Bose–Hubbard model on the body-centred tetragonal lattice at fixed chemical potential: moment bootstrap

Each site of the infinite body-centred tetragonal lattice (square layers, each site above the centre of a square) holds any number of bosons, n = b†b. A site has 4 in-plane bonds and 8 interlayer bonds.
H = −Σ_in-plane (b_i†b_j + h.c.) − ¼ Σ_interlayer (b_i†b_j + h.c.) + 15 Σ n_i(n_i − 1) − 5 Σ n_i.
Bound e, the lowest energy per site over all particle numbers.

Bounds and proved ranges are rounded outwards (lower ends down, upper ends up). Gaps come from the rounded bounds.

For a first lower bound, dropping (b_i − b_j)†(b_i − b_j) ≥ 0 from every bond leaves 15n(n − 1) − 11n on each site. For n = 0, 1, 2, … this convex function starts 0, −11, 8, 57, so e ≥ −11.

Trial states give the upper bounds −5.489 from a mean-field product with ⟨n⟩ = 0.85 and |⟨b⟩| = 0.58; −5.542 from a product of clusters of 4 sites.

The bootstrap works with the moments of a large periodic lattice's ground state, which stays a ground state when averaged over the space group, complex conjugation and the global phase. Let 1 be a neighbour of site 0 across an in-plane bond and 2 be a neighbour across an interlayer bond, and average over the choices. Then
e = −5⟨n⟩ + 15⟨b†²b²⟩ − 4⟨b₀†b₁⟩ − 2⟨b₀†b₂⟩.
Minimizing this under constraints that the ground state obeys gives a lower bound. For any operators O, the matrix ⟨O†O′⟩ is positive (positivity), and ⟨[H, O]⟩ = 0 (stationarity). As no O can lower the energy, the matrix G(O, O′) = ½⟨O†[H, O′] + O′†[H, O]⟩ is positive too (stability). For example,
G(b, b) = 5⟨n⟩ − 30⟨b†²b²⟩ + 4⟨b₀†b₁⟩ + 2⟨b₀†b₂⟩
G(b†, b†) = −5 + 55⟨n⟩ + 30⟨b†²b²⟩ − 4⟨b₀†b₁⟩ − 2⟨b₀†b₂⟩
G(n, n) = 4⟨b₀†b₁⟩ + 2⟨b₀†b₂⟩
G(b², b²) = −20⟨b†²b²⟩ − 60⟨b†³b³⟩ + 8⟨b₀†²b₀b₁⟩ + 4⟨b₀†²b₀b₂⟩
G(b†b², b†b²) = −25⟨b†²b²⟩ − 85⟨b†³b³⟩ − 30⟨b†⁴b⁴⟩ + 8⟨b₀†²b₀b₁⟩ + 4⟨b₀†²b₀b₂⟩ + 4⟨b₀†³b₀²b₁⟩ + 2⟨b₀†³b₀²b₂⟩
G(b†², b†²) = 40 + 440⟨n⟩ + 380⟨b†²b²⟩ + 60⟨b†³b³⟩ − 16⟨b₀†b₁⟩ − 8⟨b₀†b₂⟩ − 8⟨b₀†²b₀b₁⟩ − 4⟨b₀†²b₀b₂⟩
G(b, b†b²) = −25⟨b†²b²⟩ − 30⟨b†³b³⟩ + 4⟨b₀†²b₀b₁⟩ + 2⟨b₀†²b₀b₂⟩

The first rung is positivity for the operators 1, b₀², b₀³, and b, b† and n on site 0 and its 12 neighbours. Later rungs add stationarity and stability, which grow with the moments in use, and these groups of operators with their adjoints (not counting any that the first rung has):
hops (24 operators): b_i†b_j, n_j on bonds at site 0
cubics (122 operators): b_i, n_i b_i, n_i b_j, b_i†b_j² on the hops' bonds
pairs (49 operators): b_i², b_i b_j there
quartics (73 operators): b_i†²b_i², b_i†²b_i b_j, n_i n_j there
integers: ⟨O†(n₀ − m)(n₀ − m − 1)O′⟩ is positive, for m = 0…3 and O of degree 2 or less
Each dual certificate is checked in interval arithmetic. Its residual is controlled by a priori bounds ⟨b†ᵏbᵏ⟩ ≤ 1.4, 0.51, 0.20, 0.097, … for k = 1, 2, …, which follow from G(bᵏ, bᵏ) ≥ 0.

Each row keeps the earlier constraints. Where there was a choice, the first column shows the gap that each candidate would leave, and the best was taken. Gaps to −5.542 are relative to the size of the best trial state's hopping energy, which is 2.05.
gap if added | added | moments | largest matrix | e ≥ | gap | seconds (other candidates excluded)
– | first rung | 19 | 14 | −11.001 | 266% | 0.05
– | stationarity and stability | 36 | 14 | −11.001 | 266% | 0.05
hops 78%, cubics 27%, pairs 260%, quartics 234%, integers 266% | cubics | 202 | 74 | −6.097 | 27% | 0.5
hops 25%, pairs 25%, quartics 25%, integers 21% | integers | 367 | 74 | −5.973 | 21% | 1
hops 20%, pairs 21%*, quartics 20% | quartics | 486 | 87 | −5.950 | 20% | 1
hops 16%, pairs 20% | hops | 2486 | 111 | −5.877 | 16% | 49
– | pairs | 2486 | 111 | −5.870 | 16% | 57
The last rung has 110 stationarity equations. Its gap is 47% without stability, 20%* without quartics, 20% without cubics, 20% without hops, 17% without integers and still 16% without pairs or without stationarity. An asterisk means that the solver stalled short of the optimum, and the entry is the best that was certified with those constraints or some of them.

Some optimal moments of the first and last rungs follow. They are uncertified, and quantities at an optimum use their unrounded values. Extremizing a moment on the last rung, with the energy held below the best trial state's, proves a range for it. A dash marks a first-rung moment that isn't in e, or a range that wasn't calculated.
moment | first rung | last rung | proved range
⟨n⟩ | 1.00 | 0.89 | 0.77 to 1.00
⟨b†²b²⟩ | 0.000 | 0.064 | 0.025 to 0.075
⟨b₀†b₁⟩ | 1.00 | 0.41 | 0.20 to 0.46
⟨b₀†b₂⟩ | 1.000 | 0.354 | –
⟨n₀n₁⟩ | – | 0.773 | –
⟨b†³b³⟩ | – | 0.001 | –
At the last optimum, G(b, b†b²)² ≤ G(b, b) G(b†b², b†b²) reads 0.689² ≤ 4.92 × 0.211. The bounds leave open whether the density is exactly 1. Maximizing e under the same constraints, with no trial state, gives e ≤ −4.926. In all, −5.870 ≤ e ≤ −5.542. Fitted to the last rung's moments, the operator A ≈ b₀ + 5.98n₀b₀ − 0.49 Σ_in-plane b_j − 0.16 Σ_interlayer b_j + 0.057n₀ Σ_in-plane b_j + 0.026n₀ Σ_interlayer b_j − 0.13 Σ_in-plane n_j b_j + 0.023 Σ_interlayer n_j b_j has ⟨A†A⟩ = 0.0085 before rounding, against 0.89 for its first term alone, so its square is a nearly tight constraint.

With stationarity, stability, cubics, integers and quartics added, at other chemical potentials:
coefficient of Σ n | e ≥ | trial state's e | ⟨n⟩
5/2 | −0.84 | −0.68 | 0.27 to 0.52
−25/2 | −13.25 | −12.78 | 0.93 to 1.06
−20 | −21.33 | −20.68 | 1.01 to 1.32